Casimir bounds for V₁₂ as a 12-site fragment of the face-centred cubic lattice

All 12 sites are V⁴⁺ (s = 1/2). H = Σ J Sᵢ·Sⱼ over 21 bonds (model values, cm⁻¹):
J = 200 on 1–2, 1–8, 2–5, 4–7, 5–8, 5–12, 6–9, 8–11, 11–12
J = 120 on 1–6, 2–7, 6–11, 7–12
J = 60 on 1–5, 2–8, 3–9, 4–10, 5–7, 5–11, 6–8, 8–12
Bound E₀, the lowest of its 4096 energies, by splitting H into solvable pieces.

Bounds are rounded outwards (lower ones down, upper ones up). Gaps, the slack and its shares come from the printed numbers.

If H is a sum of pieces, E₀ is at least the sum of their lowest eigenvalues. S(A) sums the spins on the sites A, so S(A)² = Σ s(s+1) + 2Σ Sᵢ·Sⱼ. Two such spins of sizes a and b, coupled to c (written a ⊗ b → c), have S(A)·S(B) = [c(c+1) − a(a+1) − b(b+1)]/2. Images are under the 4 symmetries generated by (1 2)(3 10)(4 9)(5 8)(6 7)(11 12) and (1 11)(2 12).

Minimizing each bond, E₀ ≥ −9×200×(1/2)×(1/2 + 1) − 8×60×(1/2)×(1/2 + 1) − 4×120×(1/2)×(1/2 + 1) = −2070. That would need S₅·S(1,2,7,8,11,12) = −6×0.75 = −4.5, below its minimum −2.

A star is a site with some of its neighbours. A linear program shares the couplings among stars:
  10 S₁·S(2,5,6,8) ≥ −10×(1/2)×(2 + 1) = −15; likewise S₂·S(1,5,7,8), S₁₁·S(5,6,8,12) and S₁₂·S(5,7,8,11)
  50 S₅·S(1,2,8,12) ≥ −50×(1/2)×(2 + 1) = −75; likewise S₅·S(2,8,11,12), S₈·S(1,2,5,11) and S₈·S(1,5,11,12)
  30 S₆·S(1,8,9) ≥ −30×(1/2)×(3/2 + 1) = −37.5; likewise S₆·S(8,9,11), S₇·S(2,4,5) and S₇·S(4,5,12)
  80 S₆·S(1,9,11) ≥ −80×(1/2)×(3/2 + 1) = −100; likewise S₇·S(2,4,12)
  90 S₁·S(2,8) ≥ −90×(1/2)×(1 + 1) = −90; likewise S₂·S(1,5), S₁₁·S(8,12) and S₁₂·S(5,11)
  60 S₄·S(7,10) ≥ −60×(1/2)×(1 + 1) = −60; likewise S₉·S(3,6)
Pairs in several pieces get their full J: 2×90 + 2×10 = 200 on 1–2; 50 + 10 = 60 on 1–5; 80 + 30 + 10 = 120 on 1–6; 90 + 2×50 + 10 = 200 on 1–8; 80 + 60 + 2×30 = 200 on 4–7; 2×30 = 60 on 5–7; 4×50 = 200 on 5–8 (and pairs equivalent by symmetry). So E₀ ≥ −4×15 − 4×75 − 4×37.5 − 2×100 − 4×90 − 2×60 = −1190. No weights do better: ⟨Sᵢ·Sⱼ⟩ = −0.75 on 1–2, 4–7, 5–8, 6–9, 11–12; −0.25 on 1–5, 1–6, 1–8, 2–5, 2–7, 2–8, 3–9, 4–10, 5–7, 5–11, 5–12, 6–8, 6–11, 7–12, 8–11, 8–12 obeys all such inequalities at this energy. But it makes S(1,2,5,8)² = 3 + 2×(−2×0.75 − 4×0.25) = −2, below its minimum 0.

Adding triangles and tetrahedra:
  40 S₁·S(2,6,8) ≥ −40×(1/2)×(3/2 + 1) = −50; likewise S₂·S(1,5,7), S₁₁·S(6,8,12) and S₁₂·S(5,7,11)
  100 S₅·S(2,8,12) ≥ −100×(1/2)×(3/2 + 1) = −125; likewise S₈·S(1,5,11)
  80 S₆·S(1,9,11) ≥ −80×(1/2)×(3/2 + 1) = −100; likewise S₇·S(2,4,12)
  30 S(1,2,5)² ≥ 30×(1/2)×(3/2) = 22.5; likewise S(1,2,8)², S(5,11,12)² and S(8,11,12)²
  60 S₄·S(7,10) ≥ −60×(1/2)×(1 + 1) = −60; likewise S₉·S(3,6)
  60 S₆·S(8,9) ≥ −60×(1/2)×(1 + 1) = −60; likewise S₇·S(4,5)
Pairs in several pieces get their full J: 2×60 + 2×40 = 200 on 1–2; 80 + 40 = 120 on 1–6; 100 + 60 + 40 = 200 on 1–8; 80 + 2×60 = 200 on 4–7; 2×100 = 200 on 5–8 (and pairs equivalent by symmetry). Subtract the squares' s(s+1) terms, 360×0.75 = 270. So E₀ ≥ −4×50 − 2×125 − 2×100 + 4×22.5 − 2×60 − 2×60 − 270 = −1070. Bicliques such as S(5,8)·S(1,2,11,12) gain nothing.

S(A)², S(B)² and S(A)·S(B) commute, so mixed pieces are solvable too, bonded or not:
  100 S₁·S(2,6,8) + 15 S(2,6,8)² is least at 1/2 ⊗ 3/2 → 1: 100×(−1.25) + 15×3.75 = −68.75 [4 images]
  100 S₅·S(2,8,12) + 15 S(2,8,12)² is least at 1/2 ⊗ 3/2 → 1: 100×(−1.25) + 15×3.75 = −68.75 [2 images]
  20 S₆·S(1,9,11) ≥ −20×(1/2)×(3/2 + 1) = −25; likewise S₇·S(2,4,12)
  30 S(3,6,9)² ≥ 30×(1/2)×(3/2) = 22.5; likewise S(4,7,10)²
  −30 S₁·S₇ ≥ −30×(1/2)×(1/2) = −7.5; likewise S₂·S₆, S₆·S₁₂ and S₇·S₁₁
  −30 S₁·S₁₁ ≥ −30×(1/2)×(1/2) = −7.5; likewise S₂·S₁₂
  −60 S₃·S₆ ≥ −60×(1/2)×(1/2) = −15; likewise S₇·S₁₀
  120 S₄·S₇ ≥ −120×(1/2)×(1/2 + 1) = −90; likewise S₆·S₉
Pairs in several pieces get their full J: 2×100 = 200 on 1–2, 1–8, 5–8; 2×30 = 60 on 1–5, 5–7; 100 + 20 = 120 on 1–6; 30 − 30 = 0 on 1–7, 1–11; 60 − 60 = 0 on 3–6; 120 + 60 + 20 = 200 on 4–7 (and pairs equivalent by symmetry). Subtract the squares' s(s+1) terms, 450×0.75 = 337.5. So E₀ ≥ −4×68.75 − 2×68.75 − 2×25 + 2×22.5 − 4×7.5 − 2×7.5 − 2×15 − 2×90 − 337.5 = −1010.

Any state's mean energy bounds E₀ from above. A collinear state with 2, 3, 4, 6, 8, 12 down frustrates 1–5, 2–8, 5–7, 5–11, 6–8, 8–12 and gives −9×50 − 4×30 − 2×15 + 6×15 = −510. In a coupled state Sᵢ acts as gᵢS(A) (projection theorem), with g = 1 at first. Joining A to B adds the energy K times the product S(A)·S(B), where K = Σ J gᵢgⱼ over the bonds between them:
  Align S(2,8) to 1: g = 1/2, inner bonds 60×0.25 = 15.
  Align S(5,11) to 1: g = 1/2, inner bonds 60×0.25 = 15.
  S₃ with S₁₀, 1/2 ⊗ 1/2 → 0: product (0 − 0.75 − 0.75)/2 = −0.75, K = 0, energy 0.
  S₄ with S₇, 1/2 ⊗ 1/2 → 0: product (0 − 0.75 − 0.75)/2 = −0.75, K = 200, energy −150.
  S(5,11) with S₁₂, 1 ⊗ 1/2 → 1/2: product (0.75 − 2 − 0.75)/2 = −1, K = 2×200×(1/2) = 200, energy −200; g scales by (2 − 1)/0.75 = 4/3 and −1/3.
  S₁ with S(5,11,12), 1/2 ⊗ 1/2 → 1: product (2 − 0.75 − 0.75)/2 = 0.25, K = 60×(2/3) = 40, energy 10; g scales by 1/2 and 1/2.
  S₆ with S₉, 1/2 ⊗ 1/2 → 0: product (0 − 0.75 − 0.75)/2 = −0.75, K = 200, energy −150.
  S(1,5,11,12) with S(2,8), 1 ⊗ 1 → 0: product (0 − 2 − 2)/2 = −2, K = 2×200×(1/2)×(1/2) + 3×200×(1/3)×(1/2) + 60×(−1/6)×(1/2) = 195, energy −390.
So E₀ ≤ 2×15 − 2×150 − 200 + 10 − 390 = −850, with S = 0.

method | certified E₀ | relative gap to −910.62
21 bonds | ≥ −2070.00 | 127%
+ 182 stars | ≥ −1190.00 | 31%
+ 14 triangles and tetrahedra | ≥ −1070.00 | 18%
+ 35 bicliques | ≥ −1070.00 | 18%
20 pieces as above | ≥ −1010.00 | 11%
SDP, ⟨O†O⟩ ≥ 0 for O linear in the spins (27 moments, <0.1 s) | ≥ −1530.01 | 68%
SDP, O quadratic (488 moments, 0.4 s) | ≥ −914.25 | 0.40%
collinear | ≤ −510.00 | 44%
coupled | ≤ −850.00 | 6.7%
diagonalization (blocks ≤ 297, <0.1 s) | −910.63 to −910.62 | 0

Uncertified ⟨Sᵢ·Sⱼ⟩, averaged over images, in the ground state (coupled state in brackets): −0.513 (−0.500) on 1–2, 0.220 (0.208) on 1–5, −0.175 (0.000) on 1–6, −0.392 (−0.417) on 1–8, −0.233 (0.000) on 3–9, −0.654 (−0.750) on 4–7, 0.101 (0.000) on 5–7, −0.417 (−0.333) on 5–8. The last split's slack, −910.62 + 1010 = 99.38, divides among its pieces by how far their means in that state (from unrounded correlations) exceed their minima:
piece | mean | minimum | share with images
100 S₁·S(2,6,8) + 15 S(2,6,8)² | −61.0 | −68.75 | 31%
120 S₄·S₇ | −78.5 | −90 | 23%
−30 S₁·S₇ | −3.6 | −7.5 | 16%
−60 S₃·S₆ | −9.5 | −15 | 11%
20 S₆·S(1,9,11) | −20.1 | −25 | 10%
−30 S₁·S₁₁ | −5.3 | −7.5 | 4%
30 S(3,6,9)² | 23.8 | 22.5 | 3%
100 S₅·S(2,8,12) + 15 S(2,8,12)² | −67.87 | −68.75 | 2%

Diagonalization finds S = 0 for the ground state. It puts other total spins, led by 1, above −906.20, so at least 4.42 cm⁻¹ higher.